Frustrating spins 1 on an 8-site fragment of the face-centred cubic lattice

All 8 sites have spin s = 1. H = Σ J Sᵢ·Sⱼ over 16 bonds:
J = 1 on 1–3, 1–4, 2–3, 2–4, 3–5, 3–6, 4–5, 4–6, 4–7, 5–8, 6–8, 7–8
J = x on 1–2, 3–4, 5–6, 6–7
As x rises from 0, bound the first point x* at which the ground state's total spin changes.

Bounds are rounded outwards (lower ones down, upper ones up), and the intercepts and slopes of the states' lines are rounded up. Percentages come from the printed bounds.

Write H = A + xB. For x ≤ 0, Lieb–Mattis applies to the sublattices {1,2,5,6,7} and {3,4,8}, of spins 5×1 = 5 and 3×1 = 3, so S = 2. Let E be the lowest energy with S = 2, and F that of the other 8 sectors. Certified diagonalization (<0.1 s) gives, at x = 0:
S | multiplets | energy ≥ | slope ⟨B⟩ ≤
0 | 91 | −11.242 | 3.209
1 | 232 | −13.074 | 3.458
2 | 280 | −14.786 | 3.953
3 | 238 | −12.563 | 3.940
4 | 154 | −9.507 | 3.908
5 | 76 | −5.588 | 3.859
The 3 sectors left out have energy ≥ −0.733.

Split B into solvable pieces, with S(…) summing spins:
  S₆·S(5,7) ≥ −1×(2 + 1) = −3
  S₁·S₂ ≥ −1×(1 + 1) = −2
  S₃·S₄ ≥ −1×(1 + 1) = −2
So B ≥ −3 − 2 − 2 = −7. By Weyl, F ≥ −13.074 − 7x while E's state at x = 0 gives E ≤ −14.785 + 3.953x, so x* ≥ 1.711/10.953 ≥ 0.156.

E and F are concave, so they lie above their chords and below their states' lines ⟨A⟩ + x⟨B⟩. The spin holds while one of E's lines is under F's chords, and has changed once one of F's lines is under E's chords. A coarse scan first finds the spin changed at x = 1, so start there.
x = 1: E ≥ −10.884 with line −14.655 + 3.773x, and F ≥ −11.162 (S = 0) with line −9.948 − 1.212x.
  −14.655 + 3.773x minus F's chord is −1.581 at 0 and 0.28 at 1, so x* ≥ 1×1.581/1.861 ≥ 0.849.
  −9.948 − 1.212x minus E's chord is 4.838 at 0 and −0.276 at 1, so x* ≤ 1×4.838/5.114 ≤ 0.947.
x = 0.9: E ≥ −11.264 with line −14.708 + 3.828x, and F ≥ −11.175 (S = 1) with line −12.134 + 1.067x.
  [0, 0.9] is safe: at worst, at 0.9, −11.262 < −11.175.
  −14.708 + 3.828x minus F's chord is −0.0878 at 0.9 and 0.282 at 1, so x* ≥ 0.9 + 0.1×0.0878/0.3698 ≥ 0.9237.
  −12.134 + 1.067x minus E's chord is 0.0903 at 0.9 and −0.183 at 1, so x* ≤ 0.9 + 0.1×0.0903/0.2733 ≤ 0.9331.
x = 0.94: E ≥ −11.1106 with line −14.6908 + 3.8089x, and F ≥ −11.1329 (S = 1) with line −12.1053 + 1.0347x.
  −14.6908 + 3.8089x minus F's chord is −0.08779 at 0.9 and 0.022466 at 0.94, so x* ≥ 0.9 + 0.04×0.08779/0.110256 ≥ 0.9318.
  −12.1053 + 1.0347x minus E's chord is 0.08993 at 0.9 and −0.022082 at 0.94, so x* ≤ 0.9 + 0.04×0.08993/0.112012 ≤ 0.9322.

So 0.9318 ≤ x* ≤ 0.9322. The width is 0.043% of the lower end, and Weyl's bound reached 17% of that end. To first order in x, S = 1 would cross at (−13.074 + 14.786)/(3.953 − 3.458) ≈ 3.46. Classical spins start to cant near 0.875. Further diagonalization finds a ground state with S = 1 at x = 0.934; S = 0 at x = 1, 1.5, 2, 3, 5 and 10.